Four bosons in a double well, in one dimension

Four bosons (ħ = m = 1) move in the continuum on the whole line, in the potential v(x) = −5 exp(−(x + 1.25)²) − 6 exp(−(x − 1.25)²). They have the Gaussian repulsion w(r) = exp(−r²). E is the lowest level, and E′ the second level.

Bounds, including those on v, orbital energies and Onsager's cost, are rounded outwards (lower ones down, upper ones up). Gaps and the percentage recovered come from the printed numbers.

Cutting the line at ±6 with Neumann conditions can only lower E, and v ≥ −0.001 outside. With one, two, three or four particles out there, their repulsion dropped and the rest bounded as below, the energy is at least −11.949 − 0.001 = −11.950, −8.342 − 2 × 0.001 = −8.344, −4.513 − 3 × 0.001 = −4.516 or −4 × 0.001 = −0.004. So a lower bound for |x| < 6 holds on the whole line, up to −11.950.

Inside the cuts, orbitals 1 to 5 have energies of at least −4.513, −3.678, −2.110, −1.220, −0.194. Dropping w gives E ≥ −4 × 4.513 = −18.052.

Onsager: w is positive definite, so the four particles with countercharges 1.2 and 2.1 at −1.25 and 1.25 have energy ≥ 0, self-terms included. In place of their repulsion, v gains 1.2w(|x + 1.25|) + 2.1w(|x − 1.25|), at a cost of ½(4 + 1.2² + 2.1²)w(0) + 2.52w(2.5) ≤ 4.930. The new levels inside the cuts give E ≥ −4 × 2.813 − 4.930 = −16.182, recovering 63% of w's effect (about 2.97).

A preliminary trial state gives E ≤ −15.07. Bazley's inequality w ≥ P[P(w + c)⁻¹P]⁻¹P − c holds for any projection P and shift c > 0. If P keeps the orbital products with energy under the cutoff −15.07 + 6c, all others stay at or above −15.07, and a finite matrix gives the bound. Projected singly, the pairs in the orbitals (1,1,1,1), even or odd under exchange, would trade means for harmonic means:
pair | number | ⟨w⟩ | 1/⟨1/(w + 0.2)⟩ − 0.2
(1,1) even | 6 | 0.737 | 0.604
First order is about −18.052 + 6 × 0.737 ≈ −13.630. The cutoff −13.87 keeps ten states and gives −15.304. The best trial state's main configurations in the first eight orbitals have these uncertified weights.
orbitals | energy | in that matrix's lowest state | in the best trial state
(1,1,1,2) | −3 × 4.513 − 3.678 = −17.217 | 0.7952 | 0.7568
(1,1,2,2) | −2 × 4.513 − 2 × 3.678 = −16.382 | 0.1322 | 0.1723
(1,1,1,1) | −4 × 4.513 = −18.052 | 0.0646 | 0.0514
(1,1,1,3) | −3 × 4.513 − 2.110 = −15.649 | 0.0044 | 0.0049
(1,1,2,5) | −2 × 4.513 − 3.678 − 0.194 = −12.898 | left out | 0.0037
(1,2,2,2) | −4.513 − 3 × 3.678 = −15.547 | 0.0015 | 0.0026
(1,2,3,3) | −4.513 − 3.678 − 2 × 2.110 = −12.411 | left out | 0.0018
all others | – | 0.0021 | 0.0065

Rayleigh–Ritz with walls at ±6 gives upper bounds, and gaps are relative to w's effect, 2.97.
c | cutoff | Neumann states | lower | upper | gap | time
0.2 | −13.87 | 10 | −15.31 | −15.03 | 9.4% | 20 ms
0.5 | −12.07 | 26 | −15.142 | −15.068 | 2.5% | 30 ms
1 | −9.07 | 84 | −15.089 | −15.075 | 0.47% | 40 ms
2 | −3.07 | 544 | −15.07786 | −15.07715 | 0.024% | 0.14 s
So −15.07786 ≤ E ≤ −15.07715. The trial state has ⟨Σw⟩ ≈ 1.97 and largest natural occupations 3.5098, 0.4796, 0.0085, 0.0017, with 1.36 and 2.64 particles nearest to x = −1.25 and 1.25.

The same method encloses the other states.
state | bound without w (inside the cuts) | main orbitals and weight | lower | upper | minus E
second level | −17.217 | (1,1,2,2), 80% | −14.67468 | −14.67373 | [0.40247, 0.40413]
third level | −16.382 | (1,1,1,1), 83% | −13.73910 | −13.73855 | [1.33805, 1.33931]

Other repulsions give:
w | E | E′ − E
0.1 exp(−r²) | [−17.61279, −17.61272] | [0.63731, 0.63743]
0.25 exp(−r²) | [−16.98073, −16.98049] | [0.37985, 0.38027]
0.5 exp(−r²) | [−16.16764, −16.16720] | [0.38855, 0.38950]
1.5 exp(−r²) | [−14.17369, −14.17276] | [0.45616, 0.46129]